Enclosing the natural occupation numbers of AsS

AsS has a bond of 2.03 Å, with z pointing from As to S. Ĥ is the Coulomb Hamiltonian of 11 electrons (38 more are frozen) in 8 orbitals: 10σ² 11σ² 12σ² 5π⁴ 6π¹ of Hartree–Fock (ROHF) in cc-pVTZ, and the 2 virtual combinations closest to the STO-3G space. Its rounded integrals define a finite-basis problem, not the continuum one. Energies are in mEh, with totals counted from E(ROHF) = −2631.785 Eh. The spin-averaged Fock levels are 10σ −972 (67% on S), 11σ −687 (62% on As), 12σ −438 (51% on As), 5π −413/−397, 6π −141/43 and 13σ 323 (54% on As). Percentages are uncertified weights of orbitals on atoms and, below, of vectors in excitations i → a of the ROHF determinant (only the largest are listed).

ψ is the lowest of 252 ²B₁ states (in C₂v), and n₁ ≥ … ≥ n₈ are the eigenvalues of its spin-summed one-electron density matrix. Given sharp floors L under its energy and β under the next level, bound them from the energies E and occupations of trial states φ: configuration interaction truncated by excitation rank. Bounds are rounded outwards. Widths are taken from the printed bounds; other table entries, intermediate steps and diagnostics use unrounded values.

As an exception, sums of occupations come from their rounded bounds. The margin (±) from Weyl's inequality is rounded up.

The second ²B₁ level (92% 5π → 6π), rounded down, is β = 75. A verified Cholesky factorization of Ĥ − β plus a rank-one term proves that only ψ lies below it (this step needs the whole matrix, and is not timed below). A converged Temple bound gives L ≈ −60.1494. By Eckart, the angle between φ and ψ has sin²θ ≤ (E − L)/(β − L). Half of any orbital's occupation is a probability, sin²α, and no measurement separates two states by more than their angle, so α moves by at most θ. By min–max this holds for each n_k.

CISD lies 4.0716 above L, so θ ≤ arcsin √(4.0716/135.149) ≈ 0.1745. Its n₇ = 0.0735 has α = 0.1930, so ψ's lies between 2 sin²(0.1930 − θ) and 2 sin²(0.1930 + θ), in [0.0006, 0.2581]. Its n₅ = 1.9347 has α = 1.3891, so ψ's lies between 2 sin²(1.3891 − θ) and 2 sin²(1.3891 + θ), in [1.756, 2]. Weyl's inequality with the trace distance gives only n₇ = 0.0735 ± 0.348, which does not even prove it positive. The last column divides by the uncertified true n₇ = 0.0891.
φ | dimension | ms to find φ | E − L | θ ≤ | true θ (uncertified) | n₅ of φ | of ψ | n₇ of φ | of ψ | width/n₇
ROHF | 1 | <0.1 | 60.1 | 0.731 | 0.29 | 2 | [1.109, 2] | 0 | [0, 0.891] | 10
CIS | 10 | 0.2 | 59.3 | 0.724 | 0.28 | 1.9967 | [1.041, 2] | 0.0033 | [0, 0.959] | 11
CISD | 57 | 0.4 | 4.07 | 0.175 | 0.058 | 1.9347 | [1.756, 2] | 0.0735 | [0.0006, 0.2581] | 2.9
CISDT | 152 | 1 | 1.85 | 0.118 | 0.038 | 1.9261 | [1.812, 1.989] | 0.0835 | [0.015, 0.202] | 2.1
CISDTQ | 234 | 3 | 0.148 | 0.0332 | 0.0093 | 1.9215 | [1.893, 1.946] | 0.0883 | [0.063, 0.118] | 0.62

With CISDTQ's θ ≤ 0.0332:
occupation | φ's natural orbital | in φ | α | in ψ
n₁ | 83% 10σ | 1.9980 | 1.5390 | [1.9915, 2]
n₂ | 89% 11σ | 1.9897 | 1.4989 | [1.978, 1.997]
n₃ | 100% 5π | 1.9773 | 1.4640 | [1.961, 1.990]
n₄ | 93% 12σ | 1.9703 | 1.4487 | [1.952, 1.985]
n₅ | 100% 5π | 1.9215 | 1.3714 | [1.893, 1.946]
n₆ | 100% 6π | 1.0217 | 0.7963 | [0.955, 1.088]
n₇ | 100% 6π | 0.0883 | 0.2117 | [0.063, 0.118]
n₈ | 100% 13σ | 0.0332 | 0.1292 | [0.018, 0.053]

The weak occupations, from n₇ on, add up to [0.081, 0.171], while 11 less the others gives [0.00, 0.27]. Between 0.02 and 1.98, a common rule for choosing active orbitals, lie n₅ to n₇, and n₂, n₃, n₄ and n₈ remain undecided. Lowering L by 0.1 would widen n₇ to [0.056, 0.127], by 1 to [0.028, 0.179] and by 10 to [0, 0.426].

Varying As–S, with new orbitals, CISDTQ gives:
As–S | E − L | β − L | θ ≤ | n₅ of φ | of ψ | n₇ of φ | of ψ
1.80 Å | 0.0453 | 187 | 0.0156 | 1.9503 (5π) | [1.940, 1.960] | 0.0596 (6π) | [0.049, 0.071]
2.03 Å | 0.148 | 135 | 0.0332 | 1.9215 (5π) | [1.893, 1.946] | 0.0883 (6π) | [0.063, 0.118]
2.40 Å | 0.478 | 80 | 0.0772 | 1.8363 (5π) | [1.742, 1.911] | 0.1724 (6π) | [0.095, 0.269]
2.70 Å | 0.450 | 56 | 0.0900 | 1.6997 (5π) | [1.560, 1.817] | 0.3073 (6π) | [0.189, 0.448]
3.20 Å | 0.00740 | 44 | 0.0131 | 1.2595 (5π) | [1.234, 1.285] | 0.7416 (6π) | [0.716, 0.767]